Ground-state bootstrap of a soft mode with three components

On the whole of ℝ³, with ħ = 1, H = ½(p_x² + p_y² + p_z²) + V and
  V = 0.5(x² + y² + z²) + 0.25(x² + y² + z²)² + 0.1(x² + y² + z²)³ − xy.
Bound the ground energy E₀ on both sides.

Bounds, including derived ones, are rounded outwards (lower ones down, upper ones up). Widths, growth factors and percentages come from the printed numbers, and keep two significant digits.

Expanded, V = 0.1x⁶ + 0.3x⁴y² + 0.3x⁴z² + 0.3x²y⁴ + 0.6x²y²z² + 0.3x²z⁴ + 0.1y⁶ + 0.3y⁴z² + 0.3y²z⁴ + 0.1z⁶ + 0.25x⁴ + 0.5x²y² + 0.5x²z² + 0.25y⁴ + 0.5y²z² + 0.25z⁴ + 0.5x² − xy + 0.5y² + 0.5z². The ground state is invariant under z → −z, (x, y) → (−x, −y) and (x, y) → (y, x). The partial derivatives of V are
  V_x = 0.6x⁵ + 1.2x³y² + 1.2x³z² + 0.6xy⁴ + 1.2xy²z² + 0.6xz⁴ + x³ + xy² + xz² + x − y
  V_y = 0.6x⁴y + 1.2x²y³ + 1.2x²yz² + 0.6y⁵ + 1.2y³z² + 0.6yz⁴ + x²y + y³ + yz² − x + y
  V_z = 0.6x⁴z + 1.2x²y²z + 1.2x²z³ + 0.6y⁴z + 1.2y²z³ + 0.6z⁵ + x²z + y²z + z³ + z
Stationarity, ⟨[H, O]⟩ = 0, gives
  O = xp_x: ⟨p_x²⟩ = 0.6⟨x⁶⟩ + 1.2⟨x⁴y²⟩ + 1.2⟨x⁴z²⟩ + 0.6⟨x²y⁴⟩ + 1.2⟨x²y²z²⟩ + 0.6⟨x²z⁴⟩ + ⟨x⁴⟩ + ⟨x²y²⟩ + ⟨x²z²⟩ + ⟨x²⟩ − ⟨xy⟩
  O = zp_z: ⟨p_z²⟩ = 0.6⟨x⁴z²⟩ + 1.2⟨x²y²z²⟩ + 1.2⟨x²z⁴⟩ + 0.6⟨y⁴z²⟩ + 1.2⟨y²z⁴⟩ + 0.6⟨z⁶⟩ + ⟨x²z²⟩ + ⟨y²z²⟩ + ⟨z⁴⟩ + ⟨z²⟩
So E₀ = ⟨ε⟩, with ε = 0.4x⁶ + 1.2x⁴y² + 1.2x⁴z² + 1.2x²y⁴ + 2.4x²y²z² + 1.2x²z⁴ + 0.4y⁶ + 1.2y⁴z² + 1.2y²z⁴ + 0.4z⁶ + 0.75x⁴ + 1.5x²y² + 1.5x²z² + 0.75y⁴ + 1.5y²z² + 0.75z⁴ + x² − 2xy + y² + z².

Every state has ⟨O†O⟩ ≥ 0, and the ground state also has ⟨O†[H, O]⟩ ≥ 0, as O cannot lower its energy. For O = ∂_x + W, with a polynomial W, these are ⟨P⟩ ≥ 0 and ⟨N⟩ ≥ 0, where
  P = xV_x + W² − W_x, N = ½V_xx − 2WV_x + 0.5|∇W|², and likewise in the other variables.

From below:
  O = ∂_x + 1.46x − 0.338y + 0.292x³ + 0.021x²y + 0.282xy² + 0.295xz² + 0.083y³ + 0.085yz²: P₁ = 0.685264x⁶ + 0.012264x⁵y + 1.365129x⁴y² + 1.37228x⁴z² + 0.060316x³y³ + 0.06203x³yz² + 0.68301x²y⁴ + 1.36995x²y²z² + 0.687025x²z⁴ + 0.046812xy⁵ + 0.09691xy³z² + 0.05015xyz⁴ + 0.006889y⁶ + 0.01411y⁴z² + 0.007225y²z⁴ + 1.85264x⁴ − 0.136072x³y + 1.809244x²y² + 1.8614x²z² + 0.051728xy³ + 0.04878xyz² − 0.056108y⁴ − 0.05746y²z² + 2.2556x² − 2.02896xy − 0.167756y² − 0.295z² − 1.46
  O = ∂_y − 0.338x + 1.46y + 0.083x³ + 0.282x²y + 0.021xy² + 0.085xz² + 0.292y³ + 0.295yz²: P₂ = 0.006889x⁶ + 0.046812x⁵y + 0.68301x⁴y² + 0.01411x⁴z² + 0.060316x³y³ + 0.09691x³yz² + 1.365129x²y⁴ + 1.36995x²y²z² + 0.007225x²z⁴ + 0.012264xy⁵ + 0.06203xy³z² + 0.05015xyz⁴ + 0.685264y⁶ + 1.37228y⁴z² + 0.687025y²z⁴ − 0.056108x⁴ + 0.051728x³y + 1.809244x²y² − 0.05746x²z² − 0.136072xy³ + 0.04878xyz² + 1.85264y⁴ + 1.8614y²z² − 0.167756x² − 2.02896xy + 2.2556y² − 0.295z² − 1.46
  O = ∂_z + 1.49z + 0.276x²z − 0.065xyz + 0.276y²z + 0.279z³: P₃ = 0.676176x⁴z² − 0.03588x³yz² + 1.356577x²y²z² + 1.354008x²z⁴ − 0.03588xy³z² − 0.03627xyz⁴ + 0.676176y⁴z² + 1.354008y²z⁴ + 0.677841z⁶ + 1.82248x²z² − 0.1937xyz² + 1.82248y²z² + 1.83142z⁴ − 0.276x² + 0.065xy − 0.276y² + 2.3831z² − 1.49
  ε − 0.5P₁ − 0.5P₂ − 0.5P₃ = 0.0539235x⁶ − 0.029538x⁵y + 0.1759305x⁴y² + 0.168717x⁴z² − 0.060316x³y³ − 0.06153x³yz² + 0.1759305x²y⁴ + 0.3517615x²y²z² + 0.175871x²z⁴ − 0.029538xy⁵ − 0.06153xy³z² − 0.032015xyz⁴ + 0.0539235y⁶ + 0.168717y⁴z² + 0.175871y²z⁴ + 0.0610795z⁶ − 0.148266x⁴ + 0.042172x³y − 0.309244x²y² − 0.31321x²z² + 0.042172xy³ + 0.04807xyz² − 0.148266y⁴ − 0.31321y²z² − 0.16571z⁴ + 0.094078x² − 0.00354xy + 0.094078y² + 0.10345z² + 2.205
This is 2.191 plus a sum of squares, whose exact Gram blocks have sizes 4, 8 and 4.
Hence E₀ ≥ 2.191.

From above:
  O = ∂_x + 2.3x + 0.01y − 0.02x²y + 0.02y³ + 0.04yz²: N₄ = 0.024x⁷y + 0.024x⁵y³ − 0.024x³y⁵ − 0.096x³y³z² − 0.072x³yz⁴ − 0.024xy⁷ − 0.096xy⁵z² − 0.12xy³z⁴ − 0.048xyz⁶ − 2.76x⁶ + 0.028x⁵y − 5.52x⁴y² − 5.52x⁴z² − 0.024x³y³ − 0.064x³yz² − 2.76x²y⁴ − 5.52x²y²z² − 2.76x²z⁴ − 0.052xy⁵ − 0.144xy³z² − 0.092xyz⁴ − 3.0998x⁴ + 0.02x³y − 2.8404x²y² − 2.8008x²z² − 0.06xy³ − 0.1xyz² + 0.3418y⁴ + 0.6856y²z² + 0.3008z⁴ − 3.1002x² + 4.488xy + 0.5206y² + 0.5004z² + 3.14505
  O = ∂_y + 0.01x + 2.3y + 0.02x³ − 0.02xy² + 0.04xz²: N₅ = −0.024x⁷y − 0.024x⁵y³ − 0.096x⁵yz² + 0.024x³y⁵ − 0.096x³y³z² − 0.12x³yz⁴ + 0.024xy⁷ − 0.072xy³z⁴ − 0.048xyz⁶ − 0.052x⁵y − 2.76x⁴y² − 0.024x³y³ − 0.144x³yz² − 5.52x²y⁴ − 5.52x²y²z² + 0.028xy⁵ − 0.064xy³z² − 0.092xyz⁴ − 2.76y⁶ − 5.52y⁴z² − 2.76y²z⁴ + 0.3418x⁴ − 0.06x³y − 2.8404x²y² + 0.6856x²z² + 0.02xy³ − 0.1xyz² − 3.0998y⁴ − 2.8008y²z² + 0.3008z⁴ + 0.5206x² + 4.488xy − 3.1002y² + 0.5004z² + 3.14505
  O = ∂_z + 2.2z − 0.07xyz: N₆ = 0.084x⁵yz² + 0.168x³y³z² + 0.168x³yz⁴ + 0.084xy⁵z² + 0.168xy³z⁴ + 0.084xyz⁶ − 2.64x⁴z² + 0.14x³yz² − 5.28x²y²z² − 5.28x²z⁴ + 0.14xy³z² + 0.14xyz⁴ − 2.64y⁴z² − 5.28y²z⁴ − 2.64z⁶ + 0.3x⁴ + 0.60245x²y² − 2.59755x²z² + 0.14xyz² + 0.3y⁴ − 2.59755y²z² − 2.9z⁴ + 0.5x² − 0.154xy + 0.5y² − 2.9z² + 2.92
  −ε − 0.231N₄ − 0.231N₅ − 0.264N₆ = 0.23756x⁶ + 0.005544x⁵y + 0.71268x⁴y² + 0.77208x⁴z² + 0.011088x³y³ + 0.011088x³yz² + 0.71268x²y⁴ + 1.54416x²y²z² + 0.83148x²z⁴ + 0.005544xy⁵ + 0.011088xy³z² + 0.005544xyz⁴ + 0.23756y⁶ + 0.77208y⁴z² + 0.83148y²z⁴ + 0.29696z⁶ − 0.192102x⁴ + 0.00924x³y − 0.346782x²y² − 0.3256356x²z² + 0.00924xy³ + 0.00924xyz² − 0.192102y⁴ − 0.3256356y²z² − 0.1233696z⁴ − 0.5361124x² − 0.0328xy − 0.5361124y² − 0.4655848z² − 2.2238931
This is −2.75 plus a sum of squares, whose exact Gram blocks have sizes 4, 8 and 2.
Hence E₀ ≤ 2.75.

Give weight 1 to x, y and z and weight 3 to each momentum. Both conditions, for all O up to a total weight, and stationarity, for products of two such O, form a semidefinite program in the moments. Its least and greatest ⟨H⟩ bound E₀, and its duals are checked exactly. The width between the bounds is relative to the zero-point energy, E₀ − min V ≈ 2.22.

constraints | free moments | lower | upper | width | seconds
⟨V⟩ with position moments only | 19 | −0.0001 | none | — | 0.05
weight 3, without ⟨O†[H, O]⟩ ≥ 0 | 19 | 2.198 | none | — | 0.07
weight 3 (23 operators) | 25 | 2.198 | 2.42 | 0.10 | 0.1
weight 4 (47 operators) | 56 | 2.2177 | 2.2259 | 0.0037 | 0.3
weight 5 (86 operators) | 100 | 2.223393 | 2.223577 | 8.3×10⁻⁵ | 1
weight 6 (150 operators) | 160 | 2.2234831 | 2.2234866 | 1.6×10⁻⁶ | 6
weight 7 (249 operators) | 254 | 2.22348474 | 2.22348475 | 4.5×10⁻⁹ | 38

Trial states give E₀ ≤ 2.252 (Hartree product) and E₀ ≤ 2.22348475 (24 oscillator states a variable). The bootstrap's upper bound passes the first at weight 4.

With constraints left out at weight 4, each bound's distance from the opposite end of the best interval, [2.22348474, 2.22348475], grows by the factor in brackets:

restriction | lower | upper
no O above weight 3 mixes variables | 2.198 (×4.4) | 2.42 (×81)
⟨O†O⟩ only without momenta | 1.10 (×190) | 2.65 (×180)
⟨O†[H, O]⟩ ≥ 0 only to weight 3, stationarity kept | 2.200 (×4.1) | 2.2259 (×1.0)
no O of weight 4 acts on x or y | 2.198 (×4.4) | 2.42 (×81)
no O of weight 4 acts on z | 2.201 (×3.9) | 2.42 (×81)

The same constraints bound other means. The further columns are uncertified.

mean of | certified at weight 4 | a loose optimum at weight 3, without ⟨O†[H, O]⟩ ≥ 0 | Hartree product state
x² | [0.2716, 0.2748] | 0.2737 | 0.27
z² | [0.2655, 0.2691] | 0.27 | 0.27
xy | [0.0333, 0.0363] | 0.033 | 0 within 10⁻⁴
y²z² | [0.0668, 0.0693] | 0.074 | 0.070
x⁴ | [0.2071, 0.2139] | 0.2248 | 0.20
p_x² | [0.9392, 0.9453] | 0.93 | 0.95

The loose optimum has ⟨x⁴⟩/⟨x²⟩² = 3.00, while the true ratio is in [2.74, 2.90]. The variance of x is at least 0.271, so the dipole sum rule makes its polarizability at least 4 × 0.271² ≥ 0.293. A Gaussian with variances 0.26, 0.26 and 0.26 gives E₀ ≤ 2.2704, above the best upper bound by 2.1% of the zero-point energy.